Barta bounds for the 6hφ level of FB¹³⁺ at R = 0.8

An electron in ℝ³ has H = −½Δ − 9/r_A − 5/r_B in atomic units, with A and B fixed 0.8 apart. With ξ = (r_A+r_B)/0.8 and η = (r_B−r_A)/0.8, 6hφ is ρ³e^(3iφ)f(ξ)g(η), in cylindrical ρ and φ, where f has no node and g has 2 nodes. We enclose its energy E without any integral.

Bounds are rounded outwards (lower ones down, upper ones up). Gaps come from the printed bounds.

For E = −(25/8)p², 2r_Ar_B(H−E) acts on fg as the sum of
X = −(ξ²−1)∂² − 8ξ∂ + p²(ξ²−1) − 11.2ξ and Y = −(1−η²)∂² + 8η∂ + p²(1−η²) − 3.2η.
X's lowest eigenvalue α and Y's third β grow with p and cancel at 6hφ, so α + β ≥ 0 at some p proves E ≥ −(25/8)p². Barta's inequality, applied between the nodes, keeps them within the ranges of Xf/f and Yg/g for trial functions with the right numbers of nodes. These ratios have poles unless Xf and Yg vanish at the nodes.

From below, take p = 0.937, t = (ξ−1)/(ξ+1) in [0,1), and f = (ξ+1)^(1.98) e^(−0.937ξ)h(t). Then Xf/f has the term (1.874×5.98 − 11.2)ξ ≥ 0.00652, and the rest is −11.6305 − 9.8604t − [t(1−t)²h″ + (4 − 1.788t − 5.96t²)h′]/h. Put h = exp(∫v dt) with v = 0.94. That makes the rest
−15.3905 − 9.0633t + 7.3696t² − 0.8836t³,
whose turning and end values are −15.3905 at t = 0, −18.4269 at 0.70 and −17.9678 at 1. Adding the ξ term's 0.00652, α ≥ −18.421.
Put g = (η+0.29)(η−0.38)exp(∫v dη) with v ≈ 0.2511 + 0.0865η, which makes Yg vanish at −0.29 and 0.38. Then Yg/g = 0.8780 − 3.2η − 0.8780η² − (1−η²)(0.1496 + 0.0435η + 0.0075η²) + 8η(0.2511 + 0.0865η) − (−17.7387 − 1.0200η − 0.3461η²), the last bracket coming from differentiating the factor (η+0.29)(η−0.38). That is
18.4670 − 0.2145η + 0.3024η² + 0.0435η³ + 0.0075η⁴,
whose turning and end values are 18.9480 at η = −1, 18.4308 at 0.33 and 18.6059 at 1. So β ≥ 18.430, α + β ≥ 0.009, and E ≥ −(25/8)(0.937)² ≥ −2.744. Here and below, coefficients are shown rounded, but each step and value uses the exact ones.

From above, take p = 0.9, and f = (ξ+1)^(2.22) e^(−0.9ξ)h(t). Then Xf/f has the term (1.8×6.22 − 11.2)ξ ≤ −0.004, and the rest is −12.876 − 11.588t − [t(1−t)²h″ + (4 − 1.16t − 6.44t²)h′]/h. Put h = exp(∫v dt) with v = 1.53. That makes the rest
−18.996 − 12.155t + 14.535t² − 2.341t³,
whose turning and end values are −18.996 at t = 0, −21.741 at 0.47 and −18.956 at 1. Adding the ξ term's −0.004, α ≤ −18.96.
Put g = (η+0.29)(η−0.38)exp(∫v dη) with v ≈ 0.251 + 0.087η, which makes Yg vanish at −0.29 and 0.38. Then Yg/g = 0.81 − 3.2η − 0.81η² − (1−η²)(0.150 + 0.043η + 0.007η²) + 8η(0.251 + 0.087η) − (−17.739 − 1.020η − 0.346η²)
= 18.399 − 0.214η + 0.370η² + 0.043η³ + 0.007η⁴,
whose turning and end values are 18.948 at η = −1, 18.369 at 0.28 and 18.606 at 1. So β ≤ 18.95, α + β ≤ −0.01, and E ≤ −(25/8)(0.9)² ≤ −2.53.

At p = 0.937, α's floor −18.421 becomes −21.49 without the coefficient 0.94. At p = 0.937, β's floor 18.430 becomes 15.41 with the node −0.29 at −0.34, 10.54 with the node −0.29 at −0.24, 9.75 with the node 0.38 at 0.33 and 15.11 with the node 0.38 at 0.43. Without (ξ+1)^(1.98), Xf/f would fall like −3.704ξ and give no bound.

Tuning p, the nodes and the polynomials in the two exponents, of the listed degrees in t and η, gives these bounds on E. It starts from a fit to the finite-difference results below. The slack is how far the floors lie under α and β at the true p.
degrees | lower | upper | gap/(−E) | slack under α, β | time
0, 2 | −2.98 | −1.82 | 43% | 3, 0.008 | 50 ms
0, 3 | −2.98 | −1.82 | 43% | 3, 0.0001 | 60 ms
1, 4 | −2.73 | −2.56 | 6.2% | 0.04, 2×10⁻⁵ | 70 ms
1, 5 | −2.73 | −2.56 | 6.2% | 0.04, <10⁻⁶ | 70 ms
2, 6 | −2.7258 | −2.7228 | 0.11% | 0.007, <10⁻⁶ | 80 ms
3, 8 | −2.72527 | −2.72478 | 0.018% | 0.0003, <10⁻⁶ | 0.1 s
4, 10 | −2.725247 | −2.725224 | 0.00084% | 6×10⁻⁵, <10⁻⁶ | 0.3 s

Finite differences, uncertified, give E ≈ −2.72524 and α = −β ≈ −18.57, with g vanishing at η ≈ −0.286 and 0.382.